The scattering length of the tail 1/r⁶ − 1/r⁹ outside a hard core in the s wave, bounded by its Born series

In the continuum in three dimensions, H = −∇² + g v(r) (ħ = 1, mass ½), with v(r) = 1/r⁶ − 1/r⁹ outside a hard core at r = 1, where the wavefunction vanishes. At zero energy and ℓ = 0 the radial function R approaches 1 − a/r. How tightly do N Born terms confine a at g = −36 and g = 60, and what changes with ℓ = 1?

Bounds are rounded outwards (lower ones down, upper ones up), as is the limit on the eigenvalues x, but coefficients in formulas go to the nearest. Percentages, except shares of μ, come from the printed numbers.

Expand r R = Σ(−g)ⁿfₙ from the free solution f₀ = r − 1. Later orders are bounded and solve −fₙ₊₁″ = v fₙ with fₙ₊₁(1) = 0. Then a = 1 + m₀g − m₁g² + m₂g³ − …, with mₙ = fₙ₊₁(∞).

v f₀ = 1/r⁵ − 1/r⁶ − 1/r⁸ + 1/r⁹
f₁ = 23/840 − 1/(12r³) + 1/(20r⁴) + 1/(42r⁶) − 1/(56r⁷)
m₀ = 23/840 ≈ 0.02738095
v f₁ = 23/(840r⁶) − 31/(280r⁹) + 1/(20r¹⁰) + 3/(28r¹²) − 19/(280r¹³) − 1/(42r¹⁵) + 1/(56r¹⁶)
f₂ = 50513/100900800 − 23/(16800r⁴) + 31/(15680r⁷) − 1/(1440r⁸) − 3/(3080r¹⁰) + 19/(36960r¹¹) + 1/(7644r¹³) − 1/(11760r¹⁴)
m₁ = 50513/100900800 ≈ 0.0005006204
m₂ ≈ 0.00001068861, m₃ ≈ 2.328973×10⁻⁷, m₄ ≈ 5.092537×10⁻⁹, m₅ ≈ 1.114270×10⁻¹⁰, m₆ ≈ 2.438382×10⁻¹²

These are moments of a positive measure μ on the eigenvalues x of the Birman–Schwinger kernel K = √v (−∇²)⁻¹ √v, and a − 1 = ∫ g dμ/(1 + gx). Here Tr K = 9/280 ≈ 0.032143 and Tr K² = 557/1108800 ≈ 0.00050234, which exceeds each x², so 0 < x < 1/44. For g > −44, Jensen's inequality for dμ shows that 1 + (23g/840)/(1 + 50513g/2762760) is below a for repulsion and above it for attraction. For x dμ it gives a ≤ 1 + 23g/840 − 0.000500620g²/(1 + 0.0213507g). For (1 − 44x)dμ, whose mean is (m₁ − 44m₂)/(m₀ − 44m₁) ≈ 0.00566373, it gives a ≥ 1 + 0.00713064g/(1 + 0.00566373g) + 0.0202503g/(1 + g/44). With m₀m₂ − m₁² ≈ 4.2043×10⁻⁸, m₀m₃ − m₁m₂ ≈ 1.0260×10⁻⁹ and m₁m₃ − m₂² ≈ 2.3468×10⁻¹², the two-point Gauss rule sharpens the first formula to 1 + (23g/840 + 0.000167575g²)/(1 + 0.0244037g + 0.0000558185g²). Decimals are shown rounded, while these formulas, the Born sums and the bounds use unrounded ones. The tables use such rules for N moments, fixing nodes at the ends of the range as needed (Radau, Lobatto), and gaps are relative to a − 1 as found by direct integration.

At g = −36 the sector has no bound state, since 36 < 44:
N | Born sum | lower | upper | gap
1 | 0.01429 | −4.43 | 0.02 | 112%
2 | −0.6345 | −3.56 | −1.88 | 42%
3 | −1.133 | −3.34 | −2.78 | 14%
4 | −1.524 | −3.19 | −2.9654 | 5.6%
5 | −1.832 | −3.010 | −2.97496 | 0.88%
6 | −2.075 | −2.9774 | −2.975413 | 0.050%
7 | −2.266 | −2.975474 | −2.97542483 | 0.0012%
Direct integration (uncertified) gives −2.97542511, so the four-term sum misses by 37% and the Gauss rule by 0.25%.

At g = 60 the series diverges, its radius being below m₀/m₁ ≈ 54.69:
N | Born sum | lower | upper | gap
1 | 2.643 | 1.695 | 2.643 | 112%
2 | 0.8406 | 1.783 | 1.881 | 12%
3 | 3.149 | 1.8333 | 1.8528 | 2.3%
4 | 0.1310 | 1.84277 | 1.8468 | 0.48%
5 | 4.091 | 1.84303 | 1.843351 | 0.038%
6 | −1.108 | 1.8433140 | 1.843335 | 0.0025%
Direct integration (uncertified) gives 1.8433153, so the upper bound has 86% of the slack at N = 4.

With ℓ = 1, R approaches r − a/r², r²R = Σ(−g)ⁿfₙ, f₀ = r³ − 1 and −fₙ₊₁″ + 2fₙ₊₁′/r = v fₙ with fₙ₊₁(1) = 0:
v f₀ = 1/r³ − 2/r⁶ + 1/r⁹
f₁ = 27/140 − 1/(4r) + 1/(14r⁴) − 1/(70r⁷)
m₀ = 27/140 ≈ 0.1928571
v f₁ = 27/(140r⁶) − 1/(4r⁷) − 27/(140r⁹) + 9/(28r¹⁰) − 3/(35r¹³) + 1/(70r¹⁶)
f₂ = 3807/3665200 − 27/(3920r⁴) + 1/(160r⁵) + 27/(9800r⁷) − 9/(2464r⁸) + 3/(5390r¹¹) − 1/(16660r¹⁴)
m₁ = 3807/3665200 ≈ 0.001038688
v f₂ = 3807/(3665200r⁶) − 3807/(3665200r⁹) − 27/(3920r¹⁰) + 1/(160r¹¹) + 27/(2800r¹³) − 61/(6160r¹⁴) − 27/(9800r¹⁶) + 33/(7840r¹⁷) − 113/(183260r²⁰) + 1/(16660r²³)
f₃ = 10357/865903500 − 3807/(102625600r⁴) + 3807/(256564000r⁷) + 27/(344960r⁸) − 1/(17280r⁹) − 27/(431200r¹¹) + 61/(1108800r¹²) + 27/(2332400r¹⁴) − 11/(705600r¹⁵) + 113/(69272280r¹⁸) − 1/(8396640r²¹)
m₂ = 10357/865903500 ≈ 0.00001196092
m₃ ≈ 1.491371×10⁻⁷
Now Tr K = 3/140 ≈ 0.021429 and Tr K² = 81/458150 ≈ 0.00017680, so 0 < x < 1/75. For g > −75, 1 + 0.126658g/(1 + 0.00123195g) + 0.0661989g/(1 + g/75) ≤ a ≤ 1 + 27g/140 − (3807g²/3665200)/(1 + 41428g/3597615). At g = −36 that is −8.355 ≤ a ≤ −8.242, around the integrated −8.3084, a gap of 1.2% instead of 14%. The Gauss rule 1 + (27g/140 + 0.00152753g²)/(1 + 0.0133063g + 9.64543×10⁻⁶ g²) gives a ≤ −8.3035. Numerically, the largest x is 1/78.52 instead of 1/45.70, and its share of μ 37% instead of 81%.